Raising a lower bound a few operators at a time: 9 electrons in 7 orbitals of the vinoxy radical with its H4–C1–C2–O dihedral at 180°

The vinoxy radical (C₂H₃O, SMILES [CH2]C=O, with its heavy atoms numbered from the left), turned about its C1–C2 bond so that the dihedral H4–C1–C2–O is 180° (from 0°). Bond lengths in Å: C1–C2 1.41; C2–O 1.23; C1–H5 1.07. We keep 9 electrons in 7 localized ROHF/def2-SVP orbitals of the doublet, and freeze the other 14. Filled in the mean field: 1 = sp(O), 2 = σ(C1–H5), 3 = π(C2–O), 4 = p(O). Half filled: 5 = p(C1) − p(O). Empty: 6 = π*(C1–C2–O), 7 = σ*(C1–H5).

Let a_p and b_p remove an up and a down electron from orbital p, and E_pq = a_p†a_q + b_p†b_q. Then H = Σ h_pq E_pq + ½ Σ (pq|rs) (E_pq E_rs − δ_qr E_ps) is defined by these rounded integrals, with h_pq = h_qp and (pq|rs) = (qp|rs) = (rs|pq). Any others are set to zero. That can drop small repulsion integrals, apart from their mean field, which we add to h. With that and the rounding, this H is only a model of the active space. Energies are in millihartree.
h11 = −4706, h22 = −3132, h33 = −3973, h44 = −4374, h55 = −2878, h66 = −3180, h77 = −2190, h12 = −9, h14 = 32, h17 = −33, h24 = −11, h27 = −182, h35 = 391, h36 = −543, h47 = 21, h56 = 365
(11|11) = 875, (11|22) = 193, (11|33) = 554, (11|44) = 709, (11|55) = 263, (11|66) = 436, (11|77) = 189, (22|22) = 708, (22|33) = 233, (22|44) = 215, (22|55) = 438, (22|66) = 288, (22|77) = 645, (33|33) = 550, (33|44) = 561, (33|55) = 306, (33|66) = 485, (33|77) = 230, (44|44) = 755, (44|55) = 280, (44|66) = 450, (44|77) = 210, (55|55) = 477, (55|66) = 355, (55|77) = 430, (66|66) = 518, (66|77) = 286, (77|77) = 644
(13|13) = 58, (14|14) = 102, (15|15) = 14, (16|16) = 41, (25|25) = 34, (26|26) = 8, (27|27) = 152, (34|34) = 25, (35|35) = 54, (36|36) = 128, (45|45) = 5, (46|46) = 11, (56|56) = 69, (57|57) = 21, (67|67) = 6
(11|12) = 6, (11|17) = 13, (11|24) = 3, (11|27) = 9, (11|35) = −131, (11|36) = 167, (11|47) = −7, (11|56) = −116, (22|12) = −4, (22|14) = −13, (22|17) = −4, (22|24) = 4, (22|27) = 8, (22|35) = 51, (22|36) = −7, (22|47) = 4, (22|56) = 91, (33|12) = 2, (33|17) = 6, (33|24) = 2, (33|27) = 24, (33|35) = −79, (33|36) = 55, (33|47) = −4, (33|56) = −90, (44|12) = 4, (44|17) = 9, (44|24) = 3, (44|27) = 14, (44|35) = −114, (44|36) = 128, (44|47) = −7, (44|56) = −104, (55|12) = −3, (55|14) = −7, (55|17) = −2, (55|24) = 3, (55|27) = 92, (55|35) = 45, (55|36) = −4, (55|56) = 70, (66|17) = 3, (66|24) = 2, (66|27) = 47, (66|35) = −20, (66|36) = −33, (66|47) = −2, (66|56) = −54, (77|12) = −4, (77|14) = −12, (77|17) = −4, (77|24) = 3, (77|27) = −6, (77|35) = 51, (77|36) = −9, (77|47) = 4, (77|56) = 88
(12|27) = −2, (12|35) = −2, (12|36) = 2, (12|56) = −2, (13|15) = −28, (13|16) = 46, (14|35) = −3, (14|56) = −2, (15|16) = −23, (17|35) = −3, (17|36) = 3, (17|56) = −3, (23|25) = 6, (23|26) = 2, (23|57) = 4, (23|67) = 2, (24|27) = 2, (25|26) = 16, (25|37) = 4, (25|45) = 2, (25|57) = 22, (25|67) = 12, (26|37) = 2, (26|57) = 11, (26|67) = 6, (27|35) = 18, (27|36) = −6, (27|56) = 30, (34|45) = −10, (34|46) = 15, (35|36) = −61, (35|47) = 2, (35|56) = 44, (36|47) = −2, (36|56) = −18, (37|57) = 4, (37|67) = 2, (45|46) = −7, (45|57) = 2, (47|56) = 2, (57|67) = 11

E₀ is the lowest energy of this finite-basis H for 9 electrons with total spin 1/2. ⟨H⟩ is linear in the moments γ_pq = ⟨E_pq⟩ and Γ(pq|rs) = ⟨E_pq E_rs⟩ − δ_qr γ_ps, the spin-free one- and two-electron reduced density matrices (RDMs). As H is real, we can take the state to be real, with γ_pq = γ_qp and Γ(pq|rs) = Γ(rs|pq) = Γ(qp|sr). Minimizing ⟨H⟩ over all values of the moments that meet a chosen set of necessary conditions is a semidefinite program, and gives a lower bound (the variational 2-RDM method, or bootstrap).

Our operators are the excitations E_pq, the triplet excitations M_pq = √6 b_p†a_q, the singlet pairs S_pq = b_q a_p + b_p a_q, the triplet pairs T_pq = √6 a_q a_p, the hole pairs S† and T†, and c_p = √2 a_p and c†. The square roots only clear fractions. Averaging a state over all directions of its spin leaves γ and Γ unchanged, so we always do so, for trial states too. Then γ and Γ determine the averages of our operators' products. Normal ordering gives
⟨E_pq†E_rs⟩ = δ_pr γ_qs + Γ(qp|rs)
⟨M_pq†M_rs⟩ = 3δ_pr γ_qs − Γ(qp|rs) − 2Γ(qs|rp)
⟨S_pq†S_rs⟩ = Γ(pr|qs) + Γ(ps|qr)
⟨c_p†c_q⟩ = γ_pq
For holes, replace γ_pq by 2δ_pq − γ_pq, and add 2δ_pq w_rs + 2δ_rs w_pq − δ_ps w_rq − δ_rq w_ps to each Γ(pq|rs), where w = δ − γ.

The N-representability conditions that we impose are:
- Sum rules, two for the number of electrons and one for the total spin: Σ γ_pp = 9, Σ_r Γ(pq|rr) = 8γ_pq and Σ Γ(pq|qp) = −24.
- Box bounds: 0 ≤ γ_pp ≤ 2, 0 ≤ Γ(pp|qq) ≤ 4, and any other γ is within ±1 and Γ within ±2.
- ⟨A†A⟩ ≥ 0 for each single operator A above.
- The square O†O has ⟨O†O⟩ ≥ 0 for every real combination O of the operators in a chosen basis, so that their moment matrix ⟨A†B⟩ is positive semidefinite. It has a block for each type of operator, and the constant 1 counts as type E. Complete blocks give the P (S, T), Q (S†, T†) and G (E, M) conditions.

This H is small enough to diagonalize, so we do that first. To make a trial state, we take the main kets of the exact lowest state, and optimize and round their amplitudes. This trial state, which we don't normalize, gives an upper bound. In its kets, pq creates the singlet pair a_p†b_q† + a_q†b_p†, pp creates a_p†b_p†, and a lone p creates a_p†.
ψ = 100|11 22 33 44 5⟩ − 15|11 22 44 66 5⟩ + 12|11 22 44 56 3⟩ − 10|11 22 44 55 3⟩ − 9|11 33 44 77 5⟩ − 8|11 22 44 55 6⟩ + 4|11 22 36 44 5⟩ + 3|11 33 44 57 2⟩ − 2|11 27 33 44 6⟩ − 2|22 33 44 66 5⟩ − |11 26 33 44 7⟩ + |11 27 33 44 5⟩ + |11 27 44 55 3⟩ + |11 33 44 55 6⟩ + |11 44 55 77 3⟩ + |11 44 55 77 6⟩ − |11 44 56 77 3⟩ + |11 44 66 77 5⟩ − |22 33 44 55 6⟩
Its energy is U ≈ −20450.872, and its correlation energy, counted from its first ket, is 48. The orbitals hold 2.00, 1.98, 1.92, 2.00, 1.02, 0.07 and 0.02 electrons, each rounded separately. By the gap we mean U minus the lower bound, and by a gain or loss a rise or fall of the lower bound. We also solve with complete blocks beforehand, and use that bound and E₀ to judge our progress and decide when to stop.

We start from an empty basis, and add 94 operators by a quick search that, after each solve, takes the candidate with the highest estimated gain per operator. That gives this basis:
Block E: 1, E12, E14, E17, E22, E34, E36, E44, E47, E54, E55, E56, E64, E66, E72, E77
Block M: M22, M25, M26, M32, M37, M42, M47, M52, M54, M57, M62, M67, M76
Block S: all but S12, S13, S14, S15, S16, S17, S23, S24, S34 and S45
Block S†: all but S24†, S27† and S77†
Block T: T23, T25, T26, T37, T46, T57, T67
Block T†: all but T12†, T14†, T17†, T24†, T27† and T47†
The bound is then −20516.8.

At each step we look for single operators or small groups that would rule out the current minimizer, and shortlist them, mainly by cheap estimates that use ψ. We try each candidate by solving again, and keep the one that raises the bound most per operator. Those that we show or work through are picked afterwards: the winner, and a sample that favours large gains and violations. Choices are made before rounding, and ties or very near ties are broken arbitrarily. Gains, losses and computed bounds follow from the rounded gaps, so a very small gain or loss shows as zero. Moments, matrix entries, weights and other diagnostics are each rounded from unrounded values, so they can disagree in the last digits, or show as zero when small. Numbers are computed in floating point unless they are called proved. Proved bounds are rounded outwards, and the windows between them come from the printed numbers, as do percentages. By the minimizer we mean the optimal moments, taken near their analytic centre if they aren't unique.

The dual solution is a certificate: it writes ⟨H⟩ as the bound plus nonnegative terms, such as weighted squares. A term's slack is its value in ψ, so the slacks add up to the gap and show where the bound, or ψ, falls short. In a tight certificate, an operator's square can therefore have a large weight only if the operator nearly annihilates ψ. A certificate's split into squares isn't unique, so squares that we quote in different places can come from different splits. If a square averages to −v at the minimizer, forcing it up to zero should raise the bound by about kv²/2, where k is its stiffness. A new operator often gains more than that, since it allows other squares too. One extra solve gives the stiffness of every square: 1/k = gᵀ(∇²Φ)⁻¹g, where g is the gradient of that average with respect to the independent moments, and Φ = −μ Σ log det is the interior-point solver's barrier, summed over the blocks and scalar inequalities, at the central path's point with μ = gap/200.

Step 1. The gap is 65.9. We try 30 candidates, and show 9.
Terms with most slack, taking at most one from each block: the square of S77 + 0.22 S22 − 0.15 S27 + 0.07 S66 + … with weight 169 has 11; the square of T57 + 0.49 T67 + 0.38 T37 − 0.18 T26 + … with weight 65 has 9.
(a) The minimizer has Γ(22|27) = 0.14 (−0.01 in ψ; coefficient 16 in ⟨H⟩, counting every term with this moment), γ22 = 1.94, γ27 = −0.04, γ77 = 0.08, Γ(22|22) = 1.91, Γ(22|77) = 0.06 and Γ(27|72) = −0.04. For O = S27† − 0.9 S22†,
⟨O†O⟩ = [2 − γ22 − γ77 + Γ(22|77) + Γ(27|72)] + 0.81[4 − 4γ22 + 2Γ(22|22)] − 1.8[2Γ(22|27) − 2γ27] = 0.00 + 0.05 − 0.65 = −0.60, against 0.031 in ψ.
Adding S27† would give the enlarged matrix the lowest eigenvalue −0.35, whose eigenvector's square has stiffness 81, which suggests a gain of 5.0. It gains 6.1.
(b) The minimizer has Γ(24|47) = −0.17 (0.01 in ψ; coefficient 0 in ⟨H⟩) and Γ(22|44) = 3.76 (3.96 in ψ). For A = S24† and B = S47†,
⟨A†A⟩ = 2 − γ22 − γ44 + Γ(22|44) + Γ(24|42) = 0
⟨A†B⟩ = −γ27 + Γ(24|47) + Γ(27|44) = −0.19, ⟨B†B⟩ = 2 − γ44 − γ77 + Γ(44|77) + Γ(47|74) = 0.04
So O = A + 0.9B has ⟨O†O⟩ = −0.31, against 0 in ψ.
Adding S24† would give eigenvalue −0.27 and stiffness 1.0, so we expect less than 0.1. It gains 0.4. The new minimizer satisfies this square mainly by moving Γ(24|47) from −0.17 to 0.03.
Gains from other candidates: E27 → 20.6; E74 → 0.1; M27 → 3.3; M46 → 0.1; S45 → 0.1; T34 → 0.3; T36 and T56 → 4.0.
We keep E27, which moves an electron from σ*(C1–H5) to σ(C1–H5). To see why E27 and E72 go together, note that E27|11 33 44 77 5⟩ = E72|11 22 33 44 5⟩. These kets have amplitudes −9 and 100 in ψ, so they cancel in E27 + 0.09 E72. Its square averages to 0.0014 in ψ, against 0.017 for E27 alone. The new certificate has E27 in the square of E27 + 0.22 E55 + 0.19 E72 − 0.3 + …, with weight 209, and its cross terms with E27 supply 93 of the coefficient 184 of Γ(27|55) in ⟨H⟩.

Step 2. The gap is 45.3. We try 31 candidates, and show 10.
Terms with most slack: the square of E27 + 0.69 E55 + 0.69 E22 − 2.07 + … with weight 123 has 8; the square of T23† + 0.54 T25† − 0.34 T37† + 0.25 T26† + … with weight 37 has 3.3; the square of S77 + 0.26 S56 + 0.19 S55 + 0.18 S22 + … with weight 89 has 3.1.
The off-diagonal moments that lower the minimizer's energy most, relative to ψ, are Γ(11|36) = −0.17 (−0.05 in ψ; coefficient 334 in ⟨H⟩), Γ(36|44) = −0.20 (−0.05 in ψ; coefficient 256 in ⟨H⟩), γ56 = −0.07 (−0.03 in ψ; coefficient 730 in ⟨H⟩) and Γ(27|27) = −0.32 (−0.18 in ψ; coefficient 152 in ⟨H⟩).
The minimizer has Γ(27|56) = −0.36 (−0.03 in ψ; coefficient 60 in ⟨H⟩) and Γ(27|35) = −0.22 (−0.02 in ψ; coefficient 36 in ⟨H⟩). For A = E27, B = E35, C = E65 and D = E53,
⟨A†A⟩ = γ77 + Γ(27|72) = 0.06
⟨A†B⟩ = Γ(27|53) = −0.02, ⟨B†B⟩ = γ55 + Γ(35|53) = 0.08
⟨A†C⟩ = Γ(27|56) = −0.36, ⟨B†C⟩ = Γ(35|56) = −0.27, ⟨C†C⟩ = γ55 + Γ(56|65) = 1.14
⟨A†D⟩ = Γ(27|35) = −0.22, ⟨B†D⟩ = Γ(35|35) = 0.01, ⟨C†D⟩ = Γ(35|65) = 0.00, ⟨D†D⟩ = γ33 + Γ(35|53) = 0.92
So O = A + 0.6B + 0.4C + 0.2D has ⟨O†O⟩ = −0.22, against 0.13 in ψ.
Adding E35, E53 and E65 would give eigenvalue −0.29 and stiffness 140, so we expect 5.9. They gain 20.9, and separately they gain 9.4, 10.6 and 9.7.
Other candidates:
add | lowest eigenvector of the enlarged matrix | eigenvalue −v | eigenvector's square in ψ | k | kv²/2 | gain
E24 | 0.7 E24 + 0.4 E27 + 0.3 E66 − 0.3 E44 + … | −0.076 | 0.029 | 17 | <0.1 | 0.5
E35 | 0.7 E35 + 0.4 E27 + 0.4 E77 − 0.3 E66 + … | −0.071 | 0.084 | 660 | 1.7 | 9.4
E46, E57 | 0.7 E57 − 0.7 E46 − 0.08 E64 − 0.03 E54 + … | −0.34 | 0.019 | 1.3 | 0.1 | 0.1
E53 | 0.6 E27 + 0.6 E56 + 0.4 E53 + 0.2 E72 + … | −0.12 | 0.093 | 510 | 3.7 | 10.6
E65 | 0.7 E27 + 0.6 E47 + 0.3 E65 − 0.2 E17 + … | −0.17 | 0.11 | 99 | 1.4 | 9.7
M23 | 0.7 M23 − 0.6 M57 − 0.3 M67 − 0.2 M26 + … | −0.20 | 0.063 | 4.0 | 0.1 | 0.2
M75 | 0.7 M26 − 0.4 M76 + 0.3 M32 − 0.2 M75 + … | −0.10 | 0.18 | 39 | 0.2 | 0.8
T36, T56 | 0.7 T56 − 0.7 T36 | −0.17 | 0.041 | 130 | 1.9 | 2.4
T47, T56 | 0.7 T56 + 0.7 T47 | −0.62 | 0.072 | 0.32 | 0.1 | 0.0
We keep E53, which moves an electron from π(C2–O) to p(C1) − p(O). The new certificate has E53 in the square of E22 + 0.92 E77 + 0.23 E53 − 1.88 + …, with weight 169, and its cross terms with E53 supply 78 of the coefficient 102 of Γ(22|35) in ⟨H⟩.

Step 3. The gap is 34.7. We try 30 candidates, and show 10.
The minimizer has Γ(24|72) = −0.11 (0.00 in ψ; coefficient 4 in ⟨H⟩) and Γ(66|66) = 0.075 (0.043 in ψ). For A = M66, B = M22 and C = M47,
⟨A†A⟩ = 3γ66 − 3Γ(66|66) = 0
⟨A†B⟩ = −Γ(22|66) − 2Γ(26|62) = 0.034, ⟨B†B⟩ = 3γ22 − 3Γ(22|22) = 0.08
⟨A†C⟩ = −2Γ(46|67) − Γ(47|66) = −0.015, ⟨B†C⟩ = −Γ(22|47) − 2Γ(24|72) = 0.075, ⟨C†C⟩ = 3γ77 − 2Γ(44|77) − Γ(47|74) = 0.07
So O = A − 0.7B + 0.7C has ⟨O†O⟩ = −0.069, against 0.086 in ψ.
Adding M66 would give eigenvalue −0.036 and stiffness 85, so we expect 0.1. It gains 0.4.
Other candidates:
add | eigenvector | −v | in ψ | k | kv²/2 | gain
E35 | 0.6 E35 + 0.4 E77 − 0.4 E66 + 0.3 E27 + … | −0.052 | 0.059 | 810 | 1.1 | 5.9
E63 | 0.7 E36 − 0.6 E27 + 0.2 E63 − 0.2 E72 + … | −0.081 | 0.049 | 620 | 2.0 | 4.9
E65 | 0.8 E47 + 0.5 E27 + 0.3 E65 − 0.3 E17 + … | −0.14 | 0.10 | 79 | 0.8 | 4.9
E74 | 0.9 E56 + 0.2 E55 + 0.2 E53 + 0.2 E74 + … | −0.038 | 0.077 | 90 | 0.1 | 0.7
M45 | 0.7 M45 + 0.7 M67 − 0.1 M25 − 0.1 M32 + … | −0.36 | 0.047 | 0.34 | <0.1 | 0.3
S27† | 0.7 S27† + 0.6 S35† + 0.3 S33† − 0.2 S47† + … | −0.14 | 0.006 | 60 | 0.6 | 1.3
S77† | 0.9 S22† + 0.2 S47† + 0.1 S77† + 0.1 S12† + … | −0.087 | 0.024 | 1100 | 4.2 | 5.3
T47, T56 | 0.7 T56 + 0.7 T47 | −0.69 | 0.072 | 0.28 | 0.1 | 0.1
T27† | 0.7 T27† − 0.7 T35† − 0.07 T56† − 0.03 T36† | −0.33 | 0.033 | 10 | 0.5 | 0.6
We keep E35, which moves an electron from p(C1) − p(O) to π(C2–O). Since E35 puts an electron into the nearly full π(C2–O), it nearly annihilates ψ, and its square averages to only 0.067 there. The new certificate has E35 in the square of E22 + 0.86 E77 − 0.33 E44 + 0.29 E35 − 1.82 + …, with weight 191, and its cross terms with E35 supply −37 of the coefficient −228 of Γ(35|44) in ⟨H⟩.

Step 4. The gap is 28.79. We try 29 candidates, and show 9.
Terms with most slack: the square of E22 + 0.97 E56 + 0.81 E77 − 1.75 + … with weight 94 has 7; the square of S25† + 0.15 S26† + 0.15 S23† + 0.15 S45† + … with weight 99 has 1.9.
(a) The minimizer has Γ(22|22) = 1.951 (1.980 in ψ), Γ(27|27) = −0.26 (−0.18 in ψ; coefficient 152 in ⟨H⟩), γ22 = 1.971, γ77 = 0.04 and Γ(77|77) = 0.04. For O = S22† + 0.1 S77†,
⟨O†O⟩ = [4 − 4γ22 + 2Γ(22|22)] + 0.01[4 − 4γ77 + 2Γ(77|77)] + 0.4Γ(27|27) = 0.018 + 0.039 − 0.104 = −0.047, against 0.0010 in ψ.
Adding S77† would give eigenvalue −0.073 and stiffness 1300, so we expect 3.5. It gains 4.09.
(b) The minimizer has Γ(27|27) = −0.264 (−0.18 in ψ; coefficient 152 in ⟨H⟩), Γ(22|77) = 0.022 (0.002 in ψ), γ77 = 0.036 and Γ(27|72) = 0.002. For O = M27 − 0.1 M72,
⟨O†O⟩ = [3γ77 − 2Γ(22|77) − Γ(27|72)] + 0.01[3γ22 − 2Γ(22|77) − Γ(27|72)] + 0.6Γ(27|27) = 0.062 + 0.059 − 0.158 = −0.037, against 0.0037 in ψ.
Adding M27 and M72 would give eigenvalue −0.047 and stiffness 640, so we expect 0.71. They gain 2.59, and separately they gain 0.00 and 0.00.
(c) The minimizer has Γ(47|56) = −0.34 (0.00 in ψ; coefficient 4 in ⟨H⟩), γ55 = 1.04, Γ(47|74) = −0.03 and Γ(56|65) = 0.05. For O = E47 + 0.3 E65,
⟨O†O⟩ = [γ77 + Γ(47|74)] + 0.09[γ55 + Γ(56|65)] + 0.6Γ(47|56) = 0.006 + 0.098 − 0.204 = −0.100, against 0.090 in ψ.
Adding E65 would give eigenvalue −0.17 and stiffness 87, so we expect 1.3. It gains 4.36.
Gains from other candidates: E74 → 0.82; M45 → 0.42; M75 → 0.97; T47 and T56 → 0.09; T27† → 0.31; T47† → 0.04.
We keep E65, which moves an electron from p(C1) − p(O) to π*(C1–C2–O).

Step 5. The gap is 24.43. We try 31 candidates, and show 10.
Slack in each block or other part of the certificate, leaving out any that rounds to zero: single operators 2.8, E 5.3, M 0.7, S 5.9, S† 6.7, T 0.1, T† 2.9.
(a) The minimizer has γ24 = −0.040 (0.00 in ψ; coefficient −22 in ⟨H⟩), γ22 = 1.970, γ27 = −0.02, γ44 = 1.975, γ47 = 0.06 and γ77 = 0.03. For O = c4† − 0.9 c2† + 0.04 c7†,
⟨O†O⟩ = [2 − γ44] + 0.81[2 − γ22] + 0.0016[2 − γ77] + 1.8γ24 − 0.08γ47 + 0.072γ27 = 0.025 + 0.024 + 0.003 − 0.072 − 0.005 − 0.001 = −0.026, against 0.017 in ψ.
Adding c2†, c4† and c7† would give eigenvalue −0.014 and stiffness 560, so we expect 0.05. They gain 0.17.
(b) The minimizer has Γ(27|36) = 0.25 (0.00 in ψ; coefficient −12 in ⟨H⟩). For A = E27, B = E36, C = E63 and D = E72,
⟨A†A⟩ = γ77 + Γ(27|72) = 0.04
⟨A†B⟩ = Γ(27|63) = −0.035, ⟨B†B⟩ = γ66 + Γ(36|63) = 0.07
⟨A†C⟩ = Γ(27|36) = 0.25, ⟨B†C⟩ = Γ(36|36) = −0.36, ⟨C†C⟩ = γ33 + Γ(36|63) = 1.91
⟨A†D⟩ = Γ(27|27) = −0.26, ⟨B†D⟩ = Γ(27|36) = 0.25, ⟨C†D⟩ = Γ(27|63) = −0.03, ⟨D†D⟩ = γ22 + Γ(27|72) = 1.97
So O = A − B − 0.3C + 0.2D has ⟨O†O⟩ = −0.14, against 0.079 in ψ.
Adding E63 would give eigenvalue −0.086 and stiffness 660, so we expect 2.4. It gains 6.32.
Gains from other candidates: E42 → 0.70; M23 → 0.24; M24 → 0.15; M27, M36 and M63 → 1.04; M75 → 0.24; S24† → 0.56; S77† → 3.96; T27† → 0.24.
We keep E63, which moves an electron from π(C2–O) to π*(C1–C2–O). Note that E36|11 22 44 66 5⟩ = E63|11 22 33 44 5⟩. These kets have amplitudes −15 and 100 in ψ, so they cancel in E36 + 0.15 E63. Its square averages to 0.0080 in ψ, against 0.050 for E36 alone. The new certificate has E63 in the square of E36 − 0.37 E35 − 0.36 E55 + 0.19 E63 + …, with weight 167, and its cross terms with E63 supply 64 of the coefficient 128 of Γ(36|36) in ⟨H⟩.

Step 6. The gap is 18.11. We try 29 candidates, and show 9.
Slack by part: single operators 1.1, E 3.6, M 0.9, S 5.2, S† 5.1, T† 2.2.
Terms with most slack: the square of T36† − 0.37 T35† + 0.09 T56† with weight 45 has 2.0; the square of E55 + 0.89 E77 + 0.87 E22 − 1.72 + … with weight 79 has 1.6.
add | eigenvector | −v | in ψ | k | kv²/2 | gain
E45, E67 | 0.7 E67 + 0.7 E45 + … | −0.30 | 0.010 | 0.94 | 0.04 | 0.06
M23 | 0.7 M57 − 0.7 M23 + 0.1 M37 − 0.1 M67 + … | −0.23 | 0.040 | 7.7 | 0.20 | 0.23
M45 | 0.7 M45 + 0.6 M67 − 0.3 M25 + 0.08 M26 + … | −0.32 | 0.041 | 0.41 | 0.02 | 0.63
M46 | 0.7 M46 − 0.6 M57 − 0.3 M26 + 0.06 M52 + … | −0.31 | 0.019 | 0.80 | 0.04 | 0.43
M66 | 0.6 M47 + 0.6 M66 − 0.4 M22 − 0.3 M42 | −0.019 | 0.029 | 74 | 0.01 | 0.04
S24† | 0.7 S24† + 0.6 S55† − 0.3 S44† − 0.3 S22† + … | −0.21 | 0.013 | 1.7 | 0.04 | 0.76
S77† | S22† + 0.2 S47† + 0.1 S77† + 0.1 S56† + … | −0.062 | 0.015 | 1900 | 3.7 | 3.24
T27† | 0.7 T27† − 0.7 T35† + 0.1 T36† − 0.05 T56† | −0.24 | 0.025 | 8.3 | 0.24 | 0.24
c2†, c4† | 0.8 c4† − 0.7 c2† | −0.027 | 0.0080 | 640 | 0.23 | 0.31
We keep S77†, which puts a singlet pair into σ*(C1–H5). Note that S22†|11 33 44 77 5⟩ = S77†|11 22 33 44 5⟩. These kets have amplitudes −9 and 100 in ψ, so they cancel in S22† + 0.09 S77†. Its square averages to 0.00055 in ψ, against 0.032 for S22† alone. The new certificate has S77† in the square of S22† + 0.11 S77† + 0.07 S55† + 0.05 S56† + …, with weight 133, and its cross terms with S77† supply 60 of the coefficient 152 of Γ(27|27) in ⟨H⟩.

Step 7. The gap is 14.87. We try 29 candidates, and show 8.
add | eigenvector | −v | in ψ | k | kv²/2 | gain
E42 | 0.8 E42 + 0.4 E55 − 0.3 E22 + 0.3 E66 + … | −0.10 | 0.011 | 46 | 0.23 | 0.74
M16 | 0.7 M16 + 0.6 M67 + 0.3 M57 + 0.2 M26 + … | −0.053 | 0.021 | 0.35 | <0.01 | 0.01
M24 | 0.8 M22 + 0.6 M24 − 0.03 M47 + … | −0.13 | 0.025 | 70 | 0.59 | 0.67
M45 | 0.7 M45 − 0.5 M25 + 0.4 M67 − 0.1 M32 + … | −0.19 | 0.048 | 0.20 | <0.01 | 0.76
S24† | 0.7 S24† + 0.6 S55† − 0.3 S22† − 0.2 S44† + … | −0.25 | 0.001 | 9.0 | 0.28 | 1.10
S27† | 0.7 S27† − 0.4 S47† + 0.4 S35† + 0.3 S33† + … | −0.082 | 0.0036 | 86 | 0.29 | 0.94
T27† | 0.7 T27† − 0.7 T35† + 0.1 T36† − 0.06 T56† | −0.14 | 0.024 | 14 | 0.14 | 0.15
c2†, c4† | 0.8 c4† − 0.7 c2† | −0.034 | 0.0078 | 730 | 0.42 | 0.44
We keep S24†, which puts a singlet pair into σ(C1–H5) and p(O). Since S24† puts an electron into the nearly full p(O), it nearly annihilates ψ, and its square averages to about 0 there. The new certificate has S24† in the square of S24† − 0.08 S22† + 0.04 S17† + 0.01 S44† + …, with weight 48, and its cross terms with S24† supply 2.0 of the coefficient 6 of Γ(24|44) in ⟨H⟩.

Step 8. The gap is 13.77. We try 30 candidates, and show 7.
(a) The minimizer has Γ(45|76) = 0.53 (0.00 in ψ; coefficient 0 in ⟨H⟩), γ66 = 0.07, γ77 = 0.03, Γ(44|66) = 0.13, Γ(46|64) = −0.07, Γ(46|75) = −0.53, Γ(55|77) = 0.03 and Γ(57|75) = −0.02. For O = M46 + M57,
⟨O†O⟩ = [3γ66 − 2Γ(44|66) − Γ(46|64)] + [3γ77 − 2Γ(55|77) − Γ(57|75)] − 2[2Γ(45|76) + Γ(46|75)] = 0.02 + 0.05 − 1.06 = −0.99, against 0.03 in ψ.
Adding M46 would give eigenvalue −0.51 and stiffness 0.35, so we expect 0.05. It gains 0.00. The new minimizer satisfies this square mainly by moving Γ(45|76) from 0.53 to 0.01.
(b) The minimizer has Γ(22|66) = 0.111 (0.140 in ψ) and γ22 = 1.974 (1.982 in ψ). For A = M22 and B = M66,
⟨A†A⟩ = 3γ22 − 3Γ(22|22) = 0.000
⟨A†B⟩ = −Γ(22|66) − 2Γ(26|62) = 0.026, ⟨B†B⟩ = 3γ66 − 3Γ(66|66) = 0.030
So O = A − 0.6B has ⟨O†O⟩ = −0.020, against 0.036 in ψ.
Adding M66 would give eigenvalue −0.015 and stiffness 1400, so we expect 0.16. It gains 0.43.
Gains from other candidates: E33 → 0.20; M17 → 0.01; M27, M55 and M72 → 0.56; M45 → 0.00; T27† → 0.14.
We keep M66, which flips the spin in π*(C1–C2–O).

Step 9. The gap is 13.34. We try 30 candidates, and show 6.
Gains from some candidates: E42 → 0.11; M46 → 0.00; M77 → 0.40; T24† → 0.00; T27† → 0.16; T47† → 0.00.
A larger group can help where its members can't. So when progress is slow, we may also add many of a block's operators at once, and repeatedly drop those that the certificate needs least. Of the groups along the way that are small enough for one step (never over 14) and keep over 15% of the gain that the pruning starts with, we take the one that gains most per operator. Blocks that are hardly violated or lack fewer than four operators are left out. A dash means that the operators added gain too little to be worth pruning, or that pruning left no such group.
block | lowest eigenvalue if complete | missing operators | gain from all | group left by pruning | its gain | per operator
E | −0.31 | 29 | 1.35 | E57, E67 | 0.26 | 0.13
M | −0.32 | 35 | 6.28 | M27, M36, M53, M55, M63, M65, M72 | 4.71 | 0.67
S | −0.029 | 10 | 0.16 | – | – | –
T | −0.53 | 14 | 0.23 | – | – | –
T† | −0.20 | 6 | 0.20 | – | – | –
We keep M27, M36, M53, M55, M63, M65 and M72.

Step 10. The gap is 8.63. We try 29 candidates, and show 7.
Slack by part: single operators 0.7, E 2.1, M 1.6, S 1.9, S† 2.2, T† 0.1.
add | eigenvector | −v | in ψ | k | kv²/2 | gain
E33 | 0.5 E77 − 0.5 E33 − 0.5 E66 + 0.4 E22 + … | −0.0031 | 0.0011 | 16000 | 0.08 | 0.31
M45 | 0.7 M45 + 0.7 M67 + 0.1 M25 + 0.06 M26 + … | −0.13 | 0.025 | 0.25 | <0.01 | 0.00
M46 | 0.7 M46 − 0.7 M57 − 0.09 M76 + 0.05 M26 + … | −0.14 | 0.015 | 0.25 | <0.01 | 0.00
S17 | 0.7 S17 − 0.6 S66 − 0.3 S55 − 0.3 S56 + … | −0.039 | 0.010 | 22 | 0.02 | 0.04
S27† | 0.7 S27† + 0.5 S35† − 0.4 S12† + 0.2 S33† + … | −0.029 | 0.0042 | 150 | 0.06 | 0.16
T27, T56 | 0.9 T27 + 0.4 T56 | −0.026 | 0.019 | 110 | 0.04 | 0.05
T47† | 0.9 T47† + 0.4 T36† + 0.2 T56† + 0.1 T35† | −0.050 | 0.042 | 0.017 | <0.01 | 0.00
We keep E33, which counts the electrons in π(C2–O). The sum E33 + E66 counts the electrons in π(C2–O) and π*(C1–C2–O) together, and that number fluctuates much less than its parts: its variance is 0.018 in ψ, against 0.13 for E33 alone. The new certificate has E33 in the square of E77 + 0.96 E22 − 0.36 E33 − 0.33 E66 − 1.01 + …, with weight 175.

In tables, O combines the new operators, and perhaps some already in the basis, so that its square has a negative average at the minimizer.

Steps 11 to 15, showing only what we keep:
step | gap | add | O | ⟨O†O⟩ | in ψ | gain
11 | 8.32 | M77 | M77 − 0.6 M66 | −0.014 | 0.038 | 0.22
12 | 8.10 | M33 | M22 + 0.8 M77 − 0.7 M33 − 0.1 M53 | −0.023 | 0.043 | 0.26
13 | 7.84 | M56 | M27 − 0.6 M36 − 0.4 M56 + 0.1 M63 − 0.08 M72 − 0.05 M53 | −0.010 | 0.017 | 0.25
14 | 7.59 | M35 | M36 + 0.2 M33 − 0.2 M35 − 0.16 M63 − 0.13 M55 + 0.11 M53 | −0.0016 | 0.011 | 0.19
15 | 7.40 | S27† | S12† − S27† | −0.051 | 0.0015 | 0.14

With 21 operators added, the bound is −20458.13 and the gap is 7.26. We stop here, because little is left to gain in this way.

To judge what completing one block would gain, we can add up kv²/2 over the negative eigenvectors that it would have at the last minimizer:
block | lowest eigenvalue | Σ kv²/2 | gain
E | −0.41 | 0.04 | 0.67
M | −0.39 | 0.05 | 0.35
S | −0.015 | 0.02 | 0.14
T | −0.75 | 0.02 | 0.16
T† | −0.25 | <0.01 | 0.02
Completing every block, which gives all of P, Q and G, would leave a gap of 6.30. Adding the T1 and T2 conditions as well, ⟨O†O + OO†⟩ ≥ 0 for every cubic O, would leave 1.215.

A cheaper search takes the candidate with the highest score per operator at each step, without trying the others. Let −v be the lowest eigenvalue that the candidate's block would have at the minimizer, and s the average in ψ of that eigenvector's square. To offset the factors √6, we divide the violations in blocks M, T and T† by 3 before comparing them. From the same start, each score picks up to 15 operators, and stops sooner if it finds no candidate that fits. These are its picks, and the gap after each:
By the violation v: S27† → 59.8; E42 → 58.6; E27 → 43.8; E46 and E57 → 43.6; E65 → 34.4; S24† → 33.8; E53 → 27.56; E63 → 22.21; S77† → 18.11; E35 → 13.29; E26 → 13.22; E67 → 13.10; S17 → 13.09; E37 → 12.99.
By the relative violation v/(v + s): S24† → 65.5; M27 → 61.5; S27† → 59.2; E42 → 57.5; M46 → 57.5; E27 → 43.2; M11 → 43.2; M41 → 43.1; M77 → 42.2; M17 → 42.1; M12 → 42.0; S77† → 37.7; T27† → 37.6; E63 → 33.3; T12† → 33.3.
By their product v²/(v + s): S27† → 59.8; E42 → 58.6; E46 and E57 → 58.5; E27 → 43.6; S24† → 43.1; E65 → 33.8; S77† → 29.85; E53 → 23.27; E63 → 18.11; E35 → 13.29; E26 → 13.22; E67 → 13.10; S17 → 13.09; E45 → 13.00.
By the estimate kv²/2, capped at gap × v/(v + s): E27 → 45.3; E53 → 34.7; S77† → 29.42; E63 → 25.05; E35 → 21.41; E65 → 14.87; M24 → 14.20; S24† → 13.76; S27† → 13.40; M66 → 12.96; M77 → 12.67; M33 → 12.14; M36, M55 and M63 → 10.73.
The search above, which also added many operators at once and pruned them, left 8.63 after 15 operators.

The sum-of-squares certificate for the conditions that we chose, rounded to rational numbers and verified in exact arithmetic, proves E₀ ≥ −20458.14. These are some of its main squares:
weight | operator | slack
337 | E27 + 0.16 E55 + 0.09 E72 − 0.31 + … | 0.4
236 | E77 + 0.95 E22 + 0.43 E56 − 1.32 + … | 0.5
105 | M27 − 0.09 M72 − 0.05 M55 + 0.04 M42 + … | 0.5
86 | M36 − 0.16 M63 − 0.13 M55 − 0.11 M35 + … | 0.6
41 | S33† − 0.34 S35† − 0.24 S56† + 0.16 S66† + … | 0.1
35 | E55 − 0.88 E36 + 0.76 E35 + 0.61 E56 + … | 0.4
The sum E22 + E77 counts the electrons in σ(C1–H5) and σ*(C1–H5) together, and that number fluctuates much less than its parts: its variance is 0.00037 in ψ, against 0.034 for E77 alone.

With the trial state, we have proved −20458.14 ≤ E₀ ≤ −20450.87, a window of 7.27, or 15% of ψ's correlation energy. Our earlier diagonalization gave E₀ ≈ −20451.81, so the lower bound is off by 6.33 and the upper by 0.94.